The Neumann gap of a polyomino of 16 squares

· A B C ·
D E F G ·
H I J K L
M · · N O
P · · · ·

With ∂ψ/∂n = 0 on the boundary of these 16 unit squares, the continuum −∇² has λ₁ = 0. Bound λ₂. Where does the comparison with a graph lose?

Bounds are rounded outwards (lower ones down, upper ones up). Widths come from the printed bounds.

Let m be the mean of ψ on a square. Over adjacent pairs, Σ(m − m′)² ≤ ∫|∇ψ|², and the variance within the squares is at most ∫|∇ψ|²/π². Adding the variances between and within them gives 1/λ₂ ≤ 1/a + 1/π², where a is the gap of the squares' graph Laplacian.

Dropping AE, CG, DH, EI, GK and NO leaves a tree. Join every pair of squares by its path. By Cauchy–Schwarz, 16/a is at most the largest total length of the paths through one link.

link | smaller side | sizes | each side's summed distances to it | total length
FJ | ABCDEFG | 7, 9 | 9, 18 | 7×9 + 9×9 + 7×18 = 270
IJ | HIMP | 4, 12 | 6, 24 | 4×12 + 12×6 + 4×24 = 216
JK | KLNO | 4, 12 | 4, 26 | 4×12 + 12×4 + 4×26 = 200
HI | HMP | 3, 13 | 3, 36 | 3×13 + 13×3 + 3×36 = 186
BF | ABC | 3, 13 | 2, 31 | 3×13 + 13×2 + 3×31 = 158
HM | MP | 2, 14 | 1, 49 | 2×14 + 14×1 + 2×49 = 140
KL | LO | 2, 14 | 1, 39 | 2×14 + 14×1 + 2×39 = 120
EF | DE | 2, 14 | 1, 33 | 2×14 + 14×1 + 2×33 = 108
MP | P | 1, 15 | 0, 63 | 15 + 63 = 78
LO | O | 1, 15 | 0, 53 | 15 + 53 = 68
DE | D | 1, 15 | 0, 47 | 15 + 47 = 62
AB | A | 1, 15 | 0, 45 | 15 + 45 = 60
BC | C | 1, 15 | 0, 45 | 15 + 45 = 60
KN | N | 1, 15 | 0, 41 | 15 + 41 = 56
FG | G | 1, 15 | 0, 35 | 15 + 35 = 50

So a ≥ 8/135 and λ₂ ≥ 0.0589. The full Laplacian has the diagonal (2, 3, 2, 2, 4, 4, 3, 3, 3, 3, 4, 2, 2, 2, 2, 1). With 0.196 taken off it, the pivots are 1.80, 2.25, 1.36, 1.80, 2.51, 2.51, 1.25, 2.06, 1.31, 0.378, −7.05, 1.95, 1.92, 1.74, 0.613, 0.0026. Only K's is negative, so a > 0.196 and λ₂ ≥ 0.192. From above, try a bilinear ψ with these corner values:

  ·   0  −1  −3  −5   ·
  6   3   0  −4  −5   ·
  8   6   0  −5  −9 −13
 14  11   1  −8 −12 −13
 20  20   · −12 −12 −13
 23  23   ·   ·   ·   ·

Summed from A to P, ∫|∇ψ|² = (52 + 58 + 16 + 76 + 144 + 124 + 84 + 220 + 454 + 316 + 150 + 60 + 360 + 64 + 6 + 54)/6 = 373, ∫ψ² = (34 + 172 + 658 + 1228 + 252 + 244 + 1230 + 3532 + 952 + 478 + 2676 + 4998 + 9684 + 4384 + 5628 + 16668)/36 = 8803/6 and ∫ψ = −1/2. Without its mean, ψ gives λ₂ ≤ 0.255. On triangles of diameter h, Crouzeix–Raviart elements with Liu's correction, and conforming linear ones, give these lower and upper bounds:

h | edges | lower | upper | width/upper | time
1 | 107 | 0.210 | 0.255 | 18% | 10 ms
1/2 | 406 | 0.222 | 0.240 | 7.5% | 20 ms
1/4 | 1580 | 0.2276 | 0.2340 | 2.7% | 40 ms
1/8 | 6232 | 0.2295 | 0.2320 | 1.1% | 0.2 s (also bounding λ₃ to λ₆)

Test each step on an accurate normalized trial state, of energy 0.2307 (uncertified). Its Σ(m − m′)² is 0.196, which is 85% of that energy. Its means carry 98.2% of the norm, and their Rayleigh quotient on the graph is 0.200, against a ≈ 0.197. The largest jumps in m are 0.18 at HM, 0.18 at IJ, 0.15 at HI and 0.15 at JK.